Overlapping pair projectors on a graph of six sites and seven bonds

Each site has d states, and Pᵢⱼ projects two sites on the pair state (i,j) = Σₖ|kk⟩/√d. Enclose the lowest eigenvalue E₀ of
  (a) H = −3P₁₂ − 4P₁₃ − 4P₂₃ − 4P₃₄ − 3P₃₅ − 3P₄₅ − 2P₅₆, with d = 4
  (b) H = −2P₁₂ − P₁₃ − P₂₃ − 2P₃₄ − P₃₅ − 2P₄₅ − 2P₅₆, with d = 5
  (c) H = −2P₁₂ − P₁₃ − P₂₃ − 2P₃₄ − 2P₃₅ − 3P₄₅ − 2P₅₆, with d = 3

Bounds, including intermediate ones, are rounded outwards (lower ones down, upper ones up). Percentages come from the rounded numbers as printed.

(a) Giving each term its own lowest eigenvalue, E₀ ≥ −23. Two projectors that share a site obey PP′P = P/d², so their ranges overlap by 1/d. Divide each bond's coupling into weights w for its two ends. Around one site, Σ wP is then at most the top eigenvalue of the Gram matrix with diagonal w and other entries √(ww′)/d. That matrix is diagonal plus rank one, so a number λ, no less than any w, is at least that eigenvalue if Σ w/(dλ − (d − 1)w) ≤ 1. Split −H into the left sides of
  (3/2)P₁₂ + P₁₃ ≤ 1.65, as 1.5/2.1 + 1/3.6 ≤ 0.9921
  (3/2)P₁₂ + P₂₃ ≤ 1.65, as 1.5/2.1 + 1/3.6 ≤ 0.9921
  3P₁₃ + 3P₂₃ + 3P₃₄ + 2P₃₅ ≤ 4.89, as 3/10.56 + 3/10.56 + 3/10.56 + 2/13.56 ≤ 0.9998
  P₃₄ + P₄₅ ≤ 1.25, as 1/2 + 1/2 = 1
  P₃₅ + 2P₄₅ + 2P₅₆ ≤ 2.66, as 1/7.64 + 2/4.64 + 2/4.64 ≤ 0.9930
So E₀ ≥ −121/10 = −12.1.

For an upper bound, take 3a + b + c with a = (1,2)(3,4)(5,6), b = (1,3)(2,4)(5,6), c = (1,4)(2,3)(5,6). Two such products, drawn together, form loops, and overlap by d^(loops − pairs). Pᵢⱼ multiplies that by 1 if i and j are an odd number of steps apart on a loop, by 1/d if an even number, and by 1/d² if on different loops. So
  ⟨a|H|a⟩ = −(9 + 14/16) = −79/8
  ⟨a|b⟩ = 1/4, ⟨a|H|b⟩ = −(1/4)(13 + 4/4 + 6/16) = −115/32
  ⟨a|c⟩ = 1/4, ⟨a|H|c⟩ = −(1/4)(13 + 4/4 + 6/16) = −115/32
  ⟨b|H|b⟩ = −(6 + 17/16) = −113/16
  ⟨b|c⟩ = 1/4, ⟨b|H|c⟩ = −(1/4)(10 + 7/4 + 6/16) = −97/32
  ⟨c|H|c⟩ = −(6 + 17/16) = −113/16
and ⟨H⟩ = [9·(−79/8) + 6·(−115/32) + 6·(−115/32) − 113/16 + 2·(−97/32) − 113/16]/[9 + 6·(1/4) + 6·(1/4) + 1 + 2·(1/4) + 1] = −2435/232 ≤ −10.4956.

Hence −12.1 ≤ E₀ ≤ −10.4956, a gap of 18% of the trial energy's depth below the spectrum's mean (at −23/16). Numerically (uncertified) E₀ ≈ −10.9584, so the lower bound has 71% of the slack.

(b) Term by term, E₀ ≥ −11. Split −H into the left sides of
  P₁₂ + (1/2)P₁₃ ≤ 1.04, as 1/1.2 + 0.5/3.2 ≤ 0.9896
  P₁₂ + (1/2)P₂₃ ≤ 1.04, as 1/1.2 + 0.5/3.2 ≤ 0.9896
  (1/2)P₁₃ + (1/2)P₂₃ + P₃₄ + (1/2)P₃₅ ≤ 1.14, as 0.5/3.7 + 0.5/3.7 + 1/1.7 + 0.5/3.7 ≤ 0.9937
  P₃₄ + (1/2)P₄₅ ≤ 1.04, as 1/1.2 + 0.5/3.2 ≤ 0.9896
  (1/2)P₃₅ + (3/2)P₄₅ + 2P₅₆ ≤ 2.22, as 0.5/9.1 + 1.5/5.1 + 2/3.1 ≤ 0.9943
So E₀ ≥ −6.48.

For an upper bound, take 4a + b with a = (1,2)(3,4)(5,6), b = (1,2)(3,6)(4,5). So
  ⟨a|H|a⟩ = −(6 + 5/25) = −31/5
  ⟨a|b⟩ = 1/5, ⟨a|H|b⟩ = −(1/5)(8 + 1/5 + 2/25) = −207/125
  ⟨b|H|b⟩ = −(4 + 7/25) = −107/25
and ⟨H⟩ = [16·(−31/5) + 8·(−207/125) − 107/25]/[16 + 8·(1/5) + 1] ≤ −6.2756.

Hence −6.48 ≤ E₀ ≤ −6.2756, a gap of 3.5% of the trial energy's depth below the spectrum's mean (at −11/25).

(c) Term by term, E₀ ≥ −13. Split −H into the left sides of
  P₁₂ + (1/2)P₁₃ ≤ 1.1, as 1/1.3 + 0.5/2.3 ≤ 0.9867
  P₁₂ + (1/2)P₂₃ ≤ 1.1, as 1/1.3 + 0.5/2.3 ≤ 0.9867
  (1/2)P₁₃ + (1/2)P₂₃ + P₃₄ + (1/2)P₃₅ ≤ 1.34, as 0.5/3.02 + 0.5/3.02 + 1/2.02 + 0.5/3.02 ≤ 0.9918
  P₃₄ + P₄₅ ≤ 4/3, as 1/2 + 1/2 = 1
  (3/2)P₃₅ + 2P₄₅ + 2P₅₆ ≤ 3.09, as 1.5/6.27 + 2/5.27 + 2/5.27 ≤ 0.9983
So E₀ ≥ −2389/300 ≥ −7.9634.

For an upper bound, take 3a + 2b + c with a = (1,2)(3,4)(5,6), b = (1,2)(3,6)(4,5), c = (1,2)(3,5)(4,6). So
  ⟨a|H|a⟩ = −(6 + 7/9) = −61/9
  ⟨a|b⟩ = 1/3, ⟨a|H|b⟩ = −(1/3)(9 + 2/3 + 2/9) = −89/27
  ⟨a|c⟩ = 1/3, ⟨a|H|c⟩ = −(1/3)(8 + 3/3 + 2/9) = −83/27
  ⟨b|H|b⟩ = −(5 + 8/9) = −53/9
  ⟨b|c⟩ = 1/3, ⟨b|H|c⟩ = −(1/3)(7 + 4/3 + 2/9) = −77/27
  ⟨c|H|c⟩ = −(4 + 9/9) = −5
and ⟨H⟩ = [9·(−61/9) + 12·(−89/27) + 6·(−83/27) + 4·(−53/9) + 4·(−77/27) − 5]/[9 + 12·(1/3) + 6·(1/3) + 4 + 4·(1/3) + 1] = −1073/144 ≤ −7.4513.

Hence −7.9634 ≤ E₀ ≤ −7.4513, a gap of 8.5% of the trial energy's depth below the spectrum's mean (at −13/9). Numerically E₀ ≈ −7.5482, so the lower bound has 81% of the slack.